Barta's bound for the XXZ model on a polyhedron of 4 triangles and 12 quadrilaterals

For 16 spins 1/2, H = Σ (−SᵢˣSⱼˣ − SᵢʸSⱼʸ − 0.5 SᵢᶻSⱼᶻ) over 30 bonds: the path 1–2–…–16, 1–6, 1–15, 2–5, 2–16, 3–10, 4–8, 4–9, 5–8, 6–13, 7–12, 9–12, 10–16, 11–14, 13–15, 14–16. Bound the lowest energy E with total Sᶻ = 0, and the step from E to the lowest energy with Sᶻ = 1.

Bounds are rounded outwards (lower ones down, upper ones up) unless marked “about”, and the stars' minima are rounded down. Errors and the step's range come from the printed bounds.

Every exchange element is −1/2, though the graph has odd loops, so E ≥ min Hψ/ψ for any ψ > 0 on the 12,870 configurations with 8 spins down. If a counts antiparallel bonds, ψ = 1 has Hψ/ψ = −3.75 − 0.25a. As a is at most 28 and averages 30×2×8×8/(16×15) = 16, −10.75 ≤ E ≤ −7.750.

Take ψ = tᵃ with t = 1.05. Exchanging an antiparallel bond's spins adds −½t^(the change in a) to the diagonal energy. The worst configuration at each a:
a | configurations | down spins of the worst | Hψ/ψ
28 | 2 | {2,4,6,8,10,12,14,15} | 3.25 − ½(4t⁻³ + 8t⁻⁴ + 8t⁻⁵ + 8t⁻⁶) ≥ −7.888
25 | 8 | {1,2,4,6,8,10,12,14} | 2.5 − ½(t³ + 3t⁻² + 4t⁻³ + 10t⁻⁴ + 5t⁻⁵ + 2t⁻⁶) ≥ −7.986
24 | 16 | {1,3,5,7,9,11,13,14} | 2.25 − ½(t⁴ + 1 + t⁻¹ + t⁻² + 7t⁻³ + 8t⁻⁴ + 3t⁻⁵ + 2t⁻⁶) ≥ −8.024
23 | 56 | {1,3,5,7,9,10,13,14} | 2 − ½(t² + t + 1 + 3t⁻¹ + 6t⁻² + 4t⁻³ + 4t⁻⁴ + 2t⁻⁵ + t⁻⁶) ≥ −8.256
22 | 108 | {1,2,4,7,9,10,13,14} | 1.75 − ½(4 + 4t⁻¹ + 8t⁻² + 6t⁻³) ≥ −8.375
21 | 296 | {1,3,5,7,8,10,13,14} | 1.5 − ½(t² + t + 5 + 4t⁻¹ + 4t⁻² + 3t⁻³ + 2t⁻⁴ + t⁻⁵) ≥ −8.306
20 | 560 | {1,2,7,8,9,10,13,14} | 1.25 − ½(3t² + 2 + 8t⁻¹ + 7t⁻²) ≥ −8.388
19 | 904 | {1,2,3,7,8,9,13,14} | 1 − ½(3t² + 2t + 3 + 5t⁻¹ + 6t⁻²) ≥ −8.306
18 | 1488 | {1,3,6,8,9,10,13,14} | 0.75 − ½(4t² + 4t + 4 + 4t⁻¹ + 2t⁻²) ≥ −8.367
17 | 1976 | {1,3,4,6,8,11,13,14} | 0.5 − ½(t⁴ + 2t² + 6t + 5 + 2t⁻¹ + t⁻²) ≥ −8.267
16 | 2122 | {1,3,4,7,8,11,14,15} | 0.25 − ½(8t² + 8t) ≥ −8.360
15 | 1856 | {1,2,5,6,9,10,12,13} | −½(t⁴ + 2t³ + 6t² + 3t + 1 + 2t⁻¹) ≥ −8.101
14 | 1540 | {3,4,5,6,10,11,13,14} | −0.25 − ½(4t³ + 10t²) ≥ −8.078
13 | 888 | {1,3,6,7,9,10,12,13} | −0.5 − ½(t⁶ + 2t⁴ + 2t³ + 3t² + 5t) ≥ −7.822
12 | 510 | {1,2,3,6,7,10,11,12} | −0.75 − ½(4t⁵ + 8t²) ≥ −7.713
11 | 328 | {1…6,10,11} | −1 − ½(t⁵ + 3t⁴ + 3t³ + 4t²) ≥ −7.403
10 | 160 | {5,6,7,8,11,12,13,14} | −1.25 − ½(2t⁵ + 4t⁴ + 4t²) ≥ −7.163
9 | 16 | {1…5,7,8,9} | −1.5 − ½(t⁶ + 2t³ + 3t² + t + 2t⁻¹) ≥ −6.459
8 | 28 | {1…6,8,9} | −1.75 − ½(t⁶ + t⁵ + 2t⁴ + 2t³ + t² + t) ≥ −6.508
7 | 8 | {1…8} | −2 − ½(2t⁶ + 3t⁵ + 2t⁴) ≥ −6.471
So E ≥ −8.388. Raising t worsens the row a = 18, and lowering it a = 20. Numerically, those values of a hold 15% and 7.5% of the true state's weight.

For comparison, a star of d bonds with Sᶻ = m has its lowest level at −Δ/4 − ½√((d+1)²/4 + (Δ² − 1)m²) if |m| ≤ (d − 1)/2, where Δ = −0.5 is the zz coupling. Its polarized states, at Δd/4, lie higher. H is half the sum of the stars of 3 and 4 bonds around every site, with the minima 0.125 − 4/4 and 0.125 − ½√(2.5² − 0.75×0.5²), so E ≥ ½(−4×0.875 − 12×1.107) = −8.392.

The eigenvector certifies −7.89519 ≤ E ≤ −7.89518. Barta's and Rayleigh's bounds, each optimized, with parameters counted after symmetry and errors relative to that upper end:
  tᵃ (1 parameter): −8.379 (6.1%) and −7.866 (0.37%)
  a factor per bond (5 parameters): −8.347 (5.7%) and −7.870 (0.32%)
  + pairs at distance 2 (14 parameters, 0.3 s): −8.120 (2.8%) and −7.8928 (0.030%)
  + all pairs (19 parameters, 0.2 s): −7.953 (0.73%) and −7.89490 (0.0035%)
Rayleigh's best t is about 1.073, and at its unrounded value Barta's bound is about −8.6.

With 7 spins down, such functions give [−7.884, −7.82812]. So by them alone the step lies between −7.884 + 7.8949 = 0.0109 and −7.82812 + 7.953 = 0.12488. That sector's eigenvector certifies [−7.82839, −7.82838], and the two eigenvectors narrow the difference to [0.06679, 0.06681].